A few dressed operators in place of all of T1 and T2: the valence electrons of NiH₂

NiH₂, bent to 120°. It lies in the yz plane. Bond lengths in Å: Ni–H2, Ni–H3 1.52. We keep 12 electrons in 8 delocalized ROHF/def2-SVP orbitals of the triplet, named by their main parts, and freeze the other 18. Filled in the mean field: 1 = dxy(Ni), 2 = dxz(Ni), 3 = d(Ni), 4 = σ(Ni–H2) + σ(Ni–H3), 5 = σ(Ni–H2) − σ(Ni–H3). Half filled: 6 = d′(Ni), 7 = dyz(Ni). Empty: 8 = σ*(H2–Ni–H3).

H = Σ h_pq E_pq + ½ Σ (pq|rs)(E_pq E_rs − δ_qr E_ps), where E_pq = a_p†a_q + b_p†b_q, and a and b annihilate up and down electrons. Our bounds are for this finite model, defined by these rounded integrals, with h_pq = h_qp, (pq|rs) = (qp|rs) = (rs|pq) and all others zero. Repulsion integrals under 8 were replaced by their mean field. All energies are in millihartree.
h11 = −8752, h22 = −8726, h33 = −8607, h44 = −4572, h55 = −4380, h66 = −8672, h77 = −8457, h88 = −3796, h34 = −662, h36 = −46, h38 = −502, h46 = 554, h48 = 117, h57 = 1151, h68 = −490
(11|11) = 1023, (11|22) = 944, (11|33) = 922, (11|44) = 396, (11|55) = 378, (11|66) = 965, (11|77) = 914, (11|88) = 362, (22|22) = 1022, (22|33) = 925, (22|44) = 394, (22|55) = 369, (22|66) = 958, (22|77) = 912, (22|88) = 360, (33|33) = 978, (33|44) = 402, (33|55) = 383, (33|66) = 907, (33|77) = 926, (33|88) = 362, (44|44) = 365, (44|55) = 374, (44|66) = 391, (44|77) = 393, (44|88) = 318, (55|55) = 395, (55|66) = 369, (55|77) = 378, (55|88) = 326, (66|66) = 1011, (66|77) = 897, (66|88) = 360, (77|77) = 956, (77|88) = 359, (88|88) = 312
(12|12) = 39, (13|13) = 40, (16|16) = 26, (17|17) = 38, (23|23) = 36, (26|26) = 29, (27|27) = 37, (34|34) = 25, (35|35) = 14, (36|36) = 44, (37|37) = 21, (38|38) = 13, (45|45) = 144, (46|46) = 11, (47|47) = 11, (48|48) = 54, (57|57) = 35, (58|58) = 65, (67|67) = 43, (68|68) = 12, (78|78) = 8
(11|34) = 85, (11|36) = 24, (11|38) = 68, (11|46) = −63, (11|48) = −27, (11|57) = −135, (11|68) = 67, (22|34) = 98, (22|36) = −15, (22|38) = 64, (22|46) = −68, (22|48) = −30, (22|57) = −137, (22|68) = 62, (33|34) = 97, (33|36) = 8, (33|38) = 71, (33|46) = −63, (33|48) = −20, (33|57) = −137, (33|68) = 60, (44|46) = −13, (44|48) = 45, (44|57) = −19, (44|68) = 13, (55|34) = −9, (55|46) = −11, (55|48) = 66, (55|57) = −12, (55|68) = 13, (66|34) = 89, (66|38) = 65, (66|46) = −68, (66|48) = −30, (66|57) = −133, (66|68) = 69, (77|34) = 90, (77|36) = 10, (77|38) = 66, (77|46) = −62, (77|48) = −22, (77|57) = −144, (77|68) = 60, (88|46) = −10, (88|48) = 29, (88|57) = −13, (88|68) = 10
(12|67) = −20, (13|16) = −9, (13|27) = −18, (15|17) = −8, (16|27) = 9, (17|23) = 16, (17|26) = 11, (23|26) = 11, (25|27) = −9, (34|38) = 9, (34|46) = −9, (34|48) = −16, (34|57) = −23, (35|45) = −39, (35|47) = −8, (35|58) = −21, (37|45) = −9, (38|48) = −10, (38|57) = −15, (45|47) = 22, (45|58) = 83, (45|78) = 10, (46|57) = 13, (46|68) = −9, (47|58) = 12, (48|57) = 14, (56|67) = −9, (57|68) = −11, (58|78) = 12

Can we bound the energy E of the lowest triplet to within 0.5 with a few well-chosen sums of cubic operators? The variational 2-RDM (two-electron reduced density matrix) lower bound, or bootstrap, is a semidefinite program. Its unknowns are the one- and two-body moments (expectation values), and it minimizes ⟨H⟩ under conditions that the true state meets. The moments that it finds, the minimizer, need not be those of any state. They can be taken real, and averaged over spin rotations and the changes of orbitals' signs that leave H unchanged. For an open shell, averaging over rotations makes the program smaller but the bound weaker. We start with the sum rules ⟨N⟩ = 12, ⟨E_pq N⟩ = 12⟨E_pq⟩ and ⟨S²⟩ = 2, and with ⟨O†O⟩ ≥ 0 for every O that removes two electrons (the P condition), adds two (Q) or moves one (G). The three-index conditions T1 and T2 are large, so we impose them only on a few chosen operators, such as eigenvectors of their matrices at the current minimizer. Each can give a separate inequality, or a row of a small matrix, which covers their combinations too. At each step we try further conditions, shortlist them by their results, and from that list keep the cheapest that meets the target, or else the cheapest that gains at least half as much as the best.

For orbital 1, say, α1 = a1†a1, β1 = b1†b1, α1′ = 1 − α1, n1 = E11, m1 = 2 − n1, q1 = n1 − 1, S1 is its spin, and s1 and d1 project on single and double occupation. A configuration lists the number of electrons in each orbital. The upper bound comes from a trial state, here the lowest triplet eigenvector, at −47250.47. Its main configurations, with their weights rounded down, are 22222110 98.2%, 22220112 0.57%, 22121121 0.30%, 22202112 0.20%, 22122210 0.19%, 22212111 0.12%. Numbers are computed in floating point unless they are called proved. Proved bounds are rounded outwards. Unproved energies and gains can be off by 1 in their last digit, as we round them so that they add up. Working uses the printed numbers, an expectation value given without working uses the unrounded moments, and a 0 may be a small number rounded.

Step 1. P, Q and G give −47254.99, which leaves a gap of 4.52. We show a few of the moments, rounded, in units of 10⁻⁴. We mostly pick ones that differ a lot from the trial state's, or that a test below depends on.
moment | meaning | trial state | minimizer
d8 | σ*(H2–Ni–H3) doubly occupied | 85 | 136
m3 | holes in d(Ni) | 58 | 265
q7 | excess electrons in dyz(Ni) | 51 | 308
s7 | dyz(Ni) singly occupied | 9939 | 9690
E84² | a pair from orbital 4 to σ*(H2–Ni–H3) | −907 | −1270
E64E75 | electrons from orbital 4 to d′(Ni) and from orbital 5 to dyz(Ni) | −166 | −837
E83E68 | electrons from d(Ni) to σ*(H2–Ni–H3) and from σ*(H2–Ni–H3) to d′(Ni) | 23 | 68
Against the trial state, the minimizer changes the terms of H that move no electrons by +7.1. Among the others, it saves most on moving a pair from orbital 4 to σ*(H2–Ni–H3) (−2.0), then two electrons from orbitals 4 and 5 to d′(Ni) and dyz(Ni) (−1.7), then a pair from orbital 5 to σ*(H2–Ni–H3) (−1.5).

Erdahl's T1 condition is ⟨O†O + OO†⟩ ≥ 0 for any sum O of products of three annihilators. The three-body terms cancel. T2 is like T1, but for products of a creator followed by two annihilators.
We count one eigenvector for each spin multiplet, and mark the quartets with a star. T1's lowest eigenvalues are −34, −31, −24, −20, −17*, −15, −11, −6.5. T2's lowest eigenvalues are −91, −86, −77, −75, −67, −65, −63, −62, −56, −55, −54, −50. The lowest eigenvector of T2 begins 0.42 a8†a8b5 + 0.36 b8†b8b5 − 0.27 a5†a7b5 + 0.24 a5†b4a4 + 0.24 a5†b5a5. These terms carry 49% of its weight, and on their own give ⟨O†O + OO†⟩ = 634, so the small terms are what makes it negative.

To find the numbered tests, we scan thousands of simple three-index inequalities at the minimizer, and pick a few that it breaks, favouring short ones with a large estimated gain.

(1) This tests the amplitude for moving an electron from d(Ni) to d′(Ni) with the T2 operators u = b8†a3a8 and v = b8†a6a8, writing (u,v) for ⟨u†v + vu†⟩.
(u,u) = ⟨α3α8β8′ + α3′α8′β8⟩ = ⟨½ n8 − d8 + ⅔ S3·S8⟩ = ½(308) − 136 + ⅔(−23) ≈ 2.7
(v,v) = ⟨α6α8β8′ + α6′α8′β8⟩ = ⟨½ n8 − d8 + ⅔ S6·S8⟩ = ½(308) − 136 + ⅔(−37) ≈ −6.7, which is already impossible
(u,v) = ⟨a6†a3α8 − a6†a3β8⟩ = ⟨−⅙ E63n8 − ⅓ E83E68⟩ = −⅙(−22) − ⅓(68) = −19
For O = u + v, (O,O) = 2.7 + (−6.7) + 2(−19) = −42, which is impossible. The trial state gives 27.4. Mixing in 42/69.4 ≈ 61% of the trial state would repair it, so alone it can close at most that much of the gap.

T2′ extends T2 by letting each of its two squares add its own single annihilators, on any of the same orbitals, to O. Three sets in braces give the orbitals for each of O's three factors. Eigenvectors halfway to the trial state are taken at the mean of its moments and the minimizer's.
A condition's cost is its number of Lagrange multipliers: one for an equation or inequality, and r(r + 1)/2 for each spin block with r rows, which makes 6304 for P, Q and G. Its gain is the rise in the bound when we add it and solve again.
To search for good orbitals for a type of condition, we estimate the gains of many choices, solve with up to three of the most promising, and list the best. Other candidates may just take the orbitals of a numbered test. In all we solve with 11 conditions, and list 10.
condition | cost | gain
(1) alone | 1 | 0.08
8 lowest T1 eigenvectors as separate inequalities | 8 | 0.69
10 lowest T2 eigenvectors as separate inequalities | 10 | 0.94
5 lowest T1 eigenvectors halfway to the trial state as one matrix | 15 | 0.92
20 lowest T2 eigenvectors as separate inequalities | 20 | 1.06
8 lowest T1 eigenvectors as one matrix | 29 | 0.85
10 lowest T2 eigenvectors as one matrix | 55 | 1.12
10 lowest T2 eigenvectors halfway to the trial state as one matrix | 55 | 1.10
T2 on {3,4,8}†{5}{4,8} | 99 | 0.30
T2′ on the commutators [H, a_p] | 300 | 0.06
We keep the 8 lowest T1 eigenvectors as separate inequalities, and the gap falls to 3.83.

Step 2.
moment | meaning | trial state | minimizer
q6 | excess electrons in d′(Ni) | 19 | 965
s6 | d′(Ni) singly occupied | 9964 | 9029
m3m5 | holes in d(Ni) times holes in orbital 5 | 35 | 139
m5n8 | holes in orbital 5 times electrons in σ*(H2–Ni–H3) | 283 | 402
E84² | a pair from orbital 4 to σ*(H2–Ni–H3) | −907 | −1164

T1's lowest eigenvalues are −28, −20, −6.2, −4.5, −3.5, −2.1*, −1.8. T2's lowest eigenvalues are −65, −63, −57, −57, −56, −51*, −48, −46, −41, −40, −40, −38. The lowest eigenvector of T2 begins 0.57 a8†b8a8 − 0.28 b7†b8b5 − 0.28 b5†b8b5 − 0.27 a5†b8a5 + 0.20 b4†b8b4. These terms carry 59% of its weight, and on their own give ⟨O†O + OO†⟩ = 1226.

(2) This tests the spins and occupations of d(Ni), orbital 5 and σ*(H2–Ni–H3) with the T2 operators u = E35a8 and v = E38a5.
(u,u) = ⟨m5 − ½ m3m5 + ½ m3n8 − ½ m5n8 − 2 S3·S5⟩ = 229 − ½(139) + ½(133) − ½(402) − 2(23) = −21, which is already impossible
(v,v) = ⟨m5 − ½ m3m5 + ½ m3n8 − ½ m5n8 − 2 S3·S8⟩ = 229 − ½(139) + ½(133) − ½(402) − 2(−51) = 127
(u,v) = ⟨−½ m5 + ¼ m3m5 − ¼ m3n8 + ¼ m5n8 + S3·S5 + S3·S8 − S5·S8⟩ = −½(229) + ¼(139) − ¼(133) + ¼(402) + 23 + (−51) − 2 = −42.5
For O = 2u + v, (O,O) = 4(−21) + 127 + 4(−42.5) = −127, which is impossible. The trial state gives 49. So alone it can close at most 127/176 ≈ 72% of the gap.

condition | cost | gain
(2) alone | 1 | 0.04
7 lowest T1 eigenvectors as separate inequalities | 7 | 0.06
10 lowest T2 eigenvectors as separate inequalities | 10 | 0.58
20 lowest T2 eigenvectors as separate inequalities | 20 | 0.70
7 lowest T1 eigenvectors as one matrix | 22 | 0.12
10 lowest T2 eigenvectors as one matrix | 46 | 0.67
10 lowest T2 eigenvectors halfway to the trial state as one matrix | 46 | 0.85
T1 on {5}{4,8}{3,4,6,8} | 93 | 0.05
7 lowest T1 eigenvectors in one matrix with those kept | 94 | 0.29
We keep the 10 lowest T2 eigenvectors as separate inequalities, and the gap falls to 3.25.

Step 3.
moment | meaning | trial state | minimizer
d8 | σ*(H2–Ni–H3) doubly occupied | 85 | 122
q6 | excess electrons in d′(Ni) | 19 | 700
s6 | d′(Ni) singly occupied | 9964 | 9295
S6·S8 | spin correlation of d′(Ni) and σ*(H2–Ni–H3) | −1 | 40
E84² | a pair from orbital 4 to σ*(H2–Ni–H3) | −907 | −1142

T1's lowest eigenvalues are −46, −42, −33, −17, −14, −7.6, −6.0, −2.2*, −2.0, −1.2, −0.5. T2's lowest eigenvalues are −87, −82, −75, −60, −49, −45, −45, −38, −34, −32, −30, −29. The lowest eigenvector of T2 begins 0.70 a8†b8a6 − 0.36 a8†a8b6 + 0.34 b8†b8b6 + 0.20 a8†b8a8 + 0.13 a6†b8a6. These terms carry 79% of its weight, and on their own give ⟨O†O + OO†⟩ = 53.

(3) This tests the spins and occupations of d′(Ni) and σ*(H2–Ni–H3) with the T2 operators u = b8†b6a8, v = α8a6 and w = β8a6.
(u,u) = ⟨β6α8β8′ + β6′α8′β8⟩ = ⟨½ n8 − d8 − ⅔ S6·S8⟩ = ½(284) − 122 − ⅔(40) ≈ −6.7, which is already impossible
(v,v) = ⟨α6α8 + α6′α8⟩ = ⟨½ n8⟩ = ½(284) = 142
(w,w) = ⟨α6β8 + α6′β8⟩ = ⟨½ n8⟩ = ½(284) = 142
(u,v) = ⟨−a6†b8†b6a8⟩ = ⟨⅔ S6·S8⟩ = ⅔(40) ≈ 26.7
(u,w) = ⟨a6†b8†b6a8⟩ = ⟨−⅔ S6·S8⟩ = −⅔(40) ≈ −26.7
(v,w) = ⟨α8β8⟩ = ⟨d8⟩ = 122
For O = 2u − v + w, (O,O) = 4(−6.7) + 142 + 142 − 4(26.7) + 4(−26.7) − 2(122) ≈ −200, which is impossible. The trial state gives 180. So alone it can close at most 200/380 ≈ 53% of the gap.

We solve with 11 conditions, and list 10.
condition | cost | gain
lowest T1 eigenvector | 1 | 0.07
(3) alone | 1 | 0.05
10 lowest T1 eigenvectors as separate inequalities | 10 | 0.19
10 lowest T2 eigenvectors as separate inequalities | 10 | 0.35
10 lowest T1 eigenvectors as one matrix | 46 | 0.26
10 lowest T2 eigenvectors as one matrix | 55 | 0.42
10 lowest T2 eigenvectors halfway to the trial state as one matrix | 55 | 0.42
T2 on {4,8}†{3,6}{6,8} | 126 | 0.15
10 lowest T1 eigenvectors in one matrix with those kept | 139 | 0.39
10 lowest T2 eigenvectors in one matrix with those kept | 191 | 0.64
We keep the 10 lowest T2 eigenvectors as separate inequalities, and the gap falls to 2.90.

Step 4.
moment | meaning | trial state | minimizer
q6 | excess electrons in d′(Ni) | 19 | 1163
s6 | d′(Ni) singly occupied | 9964 | 8832
m5n8 | holes in orbital 5 times electrons in σ*(H2–Ni–H3) | 283 | 367
S2·S5 | spin correlation of dxz(Ni) and orbital 5 | 0 | 14
E12E76 | electrons from dxz(Ni) to dxy(Ni) and from d′(Ni) to dyz(Ni) | 0 | 318
Against the trial state, the minimizer changes the terms of H that move no electrons by +7.18. Among the others, it saves most on moving two electrons from dxz(Ni) and d′(Ni) to dxy(Ni) and dyz(Ni) (−1.84), then an electron from orbital 5 to dyz(Ni) (−1.36), then two electrons from orbitals 4 and 5 to d′(Ni) and dyz(Ni) (−0.97).

T1's lowest eigenvalues are −19, −18, −12, −8.9, −3.4, −3.3, −1.6*. T2's lowest eigenvalues are −41, −40, −37, −33, −31, −31, −28, −27, −26, −24, −24, −23.

(4) This tests the amplitude for moving an electron from orbital 5 to dyz(Ni) with the T2 operators u = E25a8, v = E14a8 and w = E27a8.
(u,u) = ⟨m5 − ½ m2m5 + ½ m2n8 − ½ m5n8 − 2 S2·S5⟩ = 225 − ½(55) + ½(6) − ½(367) − 2(14) = −11, which is already impossible
(v,v) = ⟨m4 − ½ m1m4 + ½ m1n8 − ½ m4n8 − 2 S1·S4⟩ = 104 − ½(28) + ½(57) − ½(159) − 2(7) = 25
(w,w) = ⟨1 − ½ m2 − q7 − ½ n8 + ½ m2q7 + ½ m2n8 + ½ q7n8 − 2 S2·S7⟩ = 10000 − ½(417) − 423 − ½(271) + ½(254) + ½(6) + ½(132) − 2(41) = 9347
(u,v) = ⟨E52E14⟩ = 24
(u,w) = ⟨−E75 + ½ E75n8 + E72E25⟩ = −(−422) + ½(−78) + 61 = 444
(v,w) = ⟨E72E14⟩ = 39
For O = 20u − 7v − w, (O,O) = 400(−11) + 49(25) + 9347 − 280(24) − 40(444) + 14(39) = −17762, which is impossible. The trial state gives 13462. So alone it can close at most 17762/31224 ≈ 57% of the gap.

We solve with 11 conditions, and list 10.
condition | cost | gain
lowest T1 eigenvector | 1 | 0.10
(4) alone | 1 | 0.01
7 lowest T1 eigenvectors as separate inequalities | 7 | 0.17
10 lowest T2 eigenvectors as separate inequalities | 10 | 0.27
7 lowest T1 eigenvectors as one matrix | 22 | 0.25
10 lowest T2 eigenvectors as one matrix | 55 | 0.38
10 lowest T2 eigenvectors halfway to the trial state as one matrix | 55 | 0.50
7 lowest T1 eigenvectors in one matrix with those kept | 94 | 0.32
T1 on {4,8}{5,7}{3,4,6,8} | 355 | 0.19
10 lowest T2 eigenvectors in one matrix with those kept | 436 | 0.73
We keep the 10 lowest T2 eigenvectors halfway to the trial state as one matrix, and the gap falls to 2.40.

Step 5.
moment | meaning | trial state | minimizer
q6 | excess electrons in d′(Ni) | 19 | 495
s6 | d′(Ni) singly occupied | 9964 | 9500
m1m5 | holes in dxy(Ni) times holes in orbital 5 | 0 | 127
S1·S5 | spin correlation of dxy(Ni) and orbital 5 | 0 | 32
E43 | an electron from d(Ni) to orbital 4 | 3 | −53

T1's lowest eigenvalues are −13, −11, −4.5, −3.1, −0.4. T2's lowest eigenvalues are −39, −38, −38, −35, −31, −30, −28, −27, −27, −25, −24, −24.

(5) This tests the spins and occupations of dxy(Ni), orbital 5 and σ*(H2–Ni–H3) with the T2 operators u = E15a8 and v = E18a5.
(u,u) = ⟨m5 − ½ m1m5 + ½ m1n8 − ½ m5n8 − 2 S1·S5⟩ = 228 − ½(127) + ½(86) − ½(361) − 2(32) = −37, which is already impossible
(v,v) = ⟨m5 − ½ m1m5 + ½ m1n8 − ½ m5n8 − 2 S1·S8⟩ = 228 − ½(127) + ½(86) − ½(361) − 2(20) = −13, which is already impossible
(u,v) = ⟨−½ m5 + ¼ m1m5 − ¼ m1n8 + ¼ m5n8 + S1·S5 + S1·S8 − S5·S8⟩ = −½(228) + ¼(127) − ¼(86) + ¼(361) + 32 + 20 − 7 = 31.5
For O = 2u − v, (O,O) = 4(−37) + (−13) − 4(31.5) = −287, which is impossible. The trial state gives 236.

We solve with 11 conditions, and list 10.
condition | cost | gain
2 lowest T1 eigenvectors halfway to the trial state as one matrix | 3 | 0.11
T2 on {1}†{5}{8} | 4 | 0.00
5 lowest T1 eigenvectors as separate inequalities | 5 | 0.11
10 lowest T2 eigenvectors as separate inequalities | 10 | 0.05
5 lowest T1 eigenvectors as one matrix | 15 | 0.14
10 lowest T2 eigenvectors as one matrix | 55 | 0.12
10 lowest T2 eigenvectors halfway to the trial state as one matrix | 55 | 0.09
5 lowest T1 eigenvectors in one matrix with those kept | 79 | 0.15
T1 on {5,8}{4,5,8}{3,4,5,7} | 328 | 0.02
10 lowest T2 eigenvectors in one matrix with those kept | 781 | 0.65
We keep the 10 lowest T2 eigenvectors in one matrix with those kept, and the gap falls to 1.75.

Step 6.
moment | meaning | trial state | minimizer
m1 | holes in dxy(Ni) | 1 | 339
q6 | excess electrons in d′(Ni) | 19 | 631
s6 | d′(Ni) singly occupied | 9964 | 9365
E43 | an electron from d(Ni) to orbital 4 | 3 | −36
E75 | an electron from orbital 5 to dyz(Ni) | −274 | −432

T1's lowest eigenvalues are −7.9, −4.0. T2's lowest eigenvalues are −16, −12, −11, −11, −11, −11, −10, −8.9, −8.9, −8.9, −8.7, −8.0. The lowest eigenvector of T2 begins 0.52 b3†b8b4 + 0.31 a3†b8a4 − 0.25 b7†b8b5 − 0.22 a8†b8a6 + 0.21 a3†a8b4. These terms carry 52% of its weight, and on their own give ⟨O†O + OO†⟩ = 16.

condition | cost | gain
lowest T1 eigenvector | 1 | 0.05
2 lowest T1 eigenvectors as separate inequalities | 2 | 0.05
2 lowest T1 eigenvectors as one matrix | 3 | 0.05
10 lowest T2 eigenvectors as separate inequalities | 10 | 0.13
20 lowest T2 eigenvectors as separate inequalities | 20 | 0.17
2 lowest T1 eigenvectors in one matrix with those kept | 46 | 0.05
10 lowest T2 eigenvectors as one matrix | 55 | 0.27
10 lowest T2 eigenvectors in one matrix with those kept | 1226 | 0.45
We keep the 10 lowest T2 eigenvectors as one matrix, and the gap falls to 1.48.

We stop here, at our limit of six steps.

These six additions cost 919, and fall short of the target. Leaving out each addition in turn would lose 0.00, 0.00, 0.00, 0.00, 0.68 and 0.27. For comparison, P, Q and G would leave 3.45 with all of T1 at a cost of 15792, or 0.20 with all of T2′ at a cost of 164856.

For the member of the multiplet with Sz = S, which S₊ annihilates, instead of the average over rotations, P, Q and G alone would cost 18200 and leave an energy gap of 1.28.

For the conditions that we kept, the Lagrange multipliers write H as a constant plus terms with nonnegative expectation values (a sum-of-squares certificate, too long to print). Rounding them and the trial state, checking in exact arithmetic and rounding the result outwards proves −47251.96 ≤ E ≤ −47250.46.
Evaluating the certificate in the trial state shows where the remaining gap is, rounded so as to add up: 0.01 in P, 0.27 in Q, 0.34 in G, 0.05 in step 2's addition, 0.58 in step 5's addition and 0.23 in step 6's addition. The other conditions have under 0.01 each.